A bulk donor with uniaxial chiral spin–orbit coupling

In effective atomic units, H = ½p² + (σ_xp_x + σ_yp_y) + ½σ_zp_z − 1/r, with Pauli matrices σ. Enclose E, the lowest level with J_z = L_z + σ_z/2 = 5/2, in the 3D continuum.

Bounds are rounded outwards (lower ones down, upper ones up). Gaps and percentages come from the printed numbers.

Without the attraction, H₀ has the lowest band ½p² − √(p_x² + p_y² + (½p_z)²). Its minimum is at |p| = 1, where the energy is E₀ = −1²/2 = −0.5.

Absorbing the coupling into a matrix gauge field costs at most (0.25 + 1 + 1)/2, so the diamagnetic inequality gives E ≥ −0.5 − 1.125 = −1.625. Giving 0.125p² to the attraction puts its lowest level in this sector, n = 3, at −(1/18)/0.25. Then the band of H₀ − 0.125p² starts at −1²/1.5 = −2/3. Together, E ≥ −0.8889. From above, the trial function r² e^(−λr) with nℓ, m, spin = 3d, 2, ↑ has ⟨H⟩ = 0.5λ² − (1/3)λ, and λ = 0.33 gives E ≤ −0.0555.

To prove E ≥ ε, show that H − ε has no negative eigenvalue. For a share t of the kinetic energy, write H − ε = [t(p² + λ²)/2 − 1/r] + W. The bracket is diagonal in the Sturmians, which are Coulomb functions with the common exponent λ and ⟨1/r⟩ = 1, here times i^ℓ. Its entries are tλn − 1, with n = radial nodes + ℓ + 1, so only the first few are negative. If W ≥ 0, then W ≥ WP(PWP)⁻¹PW for any projector P (Aronszajn), and with P on a few Sturmians that leaves a finite matrix. For one function φ, with w = ⟨s, Wφ⟩ on each Sturmian s, the determinant changes sign, so that one negative eigenvalue is lifted, if ⟨φ, Wφ⟩ + Σw²/(tλn − 1) < 0. Sturmians left out of a table have w = 0.

Take t = 0.221, λ = 1.3 and ε = −0.837. Then the band of H₀ − 0.1105p² starts at −1²/1.558 = −500/779. That is at least ε + tλ²/2 = −0.650255, so W ≥ 0. For the single Sturmian φ with nℓ, m, spin = 3d, 2, ↑,
  Wφ = [3.0381/r − 0.008 + (σ_xp_x + σ_yp_y) + ½σ_zp_z]φ.
The table has each operator's element between s and φ at λ = 1. By scaling, w is their sum with the weights −0.008/1.3 ≈ −0.0061538, 1 and 0.5, plus 3.0381 for s = φ.
s (nℓ, m, spin) | overlap | σ_xp_x + σ_yp_y | σ_zp_z | w | tλn − 1 | w²/(tλn − 1)
3d, 2, ↑ | 3 | 0 | 0 | 3.0196 | −0.1381 | −66.025
4d, 2, ↑ | −√6/2 | 0 | 0 | 0.0075368 | 0.1492 | 3.81e-4
4f, 3, ↓ | 0 | −3 | 0 | −3.0000 | 0.1492 | 60.322
4f, 2, ↑ | 0 | 0 | √6/2 | 0.61237 | 0.1492 | 2.5134
The last column and ⟨φ, Wφ⟩ = 3.0196 add up to −0.17 < 0. That lifts the bracket's only negative entry, so E ≥ −0.837.

A mixture φ = Σ c·s does better, at t = 0.17, λ = 1.5 and ε = −0.808. Then the band of H₀ − 0.085p² starts at −1²/1.66 = −50/83. That covers ε + tλ²/2 = −0.61675. With ⟨X⟩ for ⟨s, Xφ⟩ at λ = 1.5,
  w = ⟨s, Wφ⟩ = 1.245·n·c − 0.317⟨1⟩ + ⟨σ_xp_x + σ_yp_y⟩ + 0.5⟨σ_zp_z⟩.
s (nℓ, m, spin) | c | ⟨1⟩ | ⟨σ_xp_x + σ_yp_y⟩ | ⟨σ_zp_z⟩ | w | tλn − 1 | w²/(tλn − 1)
3d, 2, ↑ | 20 | 40.816 | −42.000 | −3.6742 | 17.924 | −0.235 | −1367.1
4d, 2, ↑ | −1 | −18.997 | 0 | 0 | 1.0420 | 0.02 | 54.288
4f, 3, ↓ | 14 | 37.333 | −60.000 | 0 | −2.1146 | 0.02 | 223.58
4f, 2, ↑ | −3 | −8.00000 | 0 | 24.4949 | −0.15655 | 0.02 | 1.23
5d, 2, ↑ | 0 | 1.2472 | 9.1652 | 0.80178 | 9.1707 | 0.275 | 305.82
5f, 3, ↓ | 0 | −13.199 | 3.4641 | 0 | 7.6482 | 0.275 | 212.71
5f, 2, ↑ | 0 | 2.8284 | 0 | −1.4142 | −1.6037 | 0.275 | 9.3522
5g, 3, ↓ | 0 | 0 | 10.3923 | −19.7990 | 0.49280 | 0.275 | 0.883
5g, 2, ↑ | 0 | 0 | 10.583 | −5.5549 | 7.8056 | 0.275 | 221.55
Here Σ cw = 328.3 and the last column sums to −337.7. Their total is negative, so E ≥ −0.808.

Now P takes all Sturmians with n ≤ N. The upper bound is Rayleigh–Ritz's in the same shells, with its own λ, and both are checked in interval arithmetic.
N | functions | λ | t | lower | upper | gap/binding | seconds, given λ
3 | 1 | 1.3 | 0.221 | −0.836 | −0.05 | 3.2 | 0.009
4 | 4 | 1.3 | 0.2 | −0.795 | −0.691 | 0.42 | 0.008
5 | 9 | 1.3 | 0.184 | −0.771 | −0.718 | 0.21 | 0.01
7 | 25 | 1.3 | 0.174 | −0.7527 | −0.7450 | 0.031 | 0.01
9 | 49 | 1.3 | 0.172 | −0.74976 | −0.74880 | 0.0038 | 0.02
12 | 100 | 1.3 | 0.172 | −0.749368 | −0.749335 | 1.3e-4 | 0.03
16 | 196 | 1.3 | 0.17 | −0.74935415 | −0.74935380 | 1.4e-6 | 0.04
22 | 400 | 1.3 | 0.17 | −0.74935399932 | −0.74935399906 | 1.0e-9 | 0.2
The binding energy obeys 0.24935399906 ≤ E₀ − E ≤ 0.24935399932, and relative gaps use its lower end. The earlier lower bounds fall short of the best upper one by 351% (diamagnetic inequality), 56% (shared kinetic energy), 35% (one-function projection) and 24% (mixture).

Perturbation theory from −1/18 adds −3.125 (ℓ = 3) at second order. Its total, −3.18, is below the best lower bound by 975% of the binding energy.

Keeping only the lowest angular momenta, at N = 12 and the same λ, with t searched afresh:
max ℓ | its weight in ψ at N = 22 (uncertified) | lower | upper
2 | 0.4532 | −0.829 | −0.05
3 | 0.4452 | −0.784 | −0.722
4 | 0.0567 | −0.765 | −0.733
5 | 0.0348 | −0.7539 | −0.7462
6 | 0.0062 | −0.7509 | −0.7478

The best Ritz function's moments (uncertified), with the first trial's in brackets, are ⟨1/r⟩ ≈ 0.329 (0.110), ⟨r⟩ ≈ 3.41 (10.6), ⟨σ_xp_x + σ_yp_y⟩ ≈ −1.15 (0), ⟨σ_zp_z⟩ ≈ −0.0340 (0) and ⟨σ_z⟩ ≈ 0.0422 (1.00).

Other levels, bounded the same way:
sector | level | lower | upper | level − E ≥ | ≤
J_z = 1/2 | 1 | −1.26115 | −1.26114 | −0.51180 | −0.51178
J_z = 3/2 | 1 | −0.86670 | −0.86668 | −0.11735 | −0.11732

Varying a factor on the coupling:
factor | E₀ | binding at least | at most
0.3 | −0.045 | 0.11548 | 0.11549
0.7 | −0.245 | 0.19600 | 0.19601
1 | −0.5 | 0.24935 | 0.24936
1.4 | −0.98 | 0.31332 | 0.31333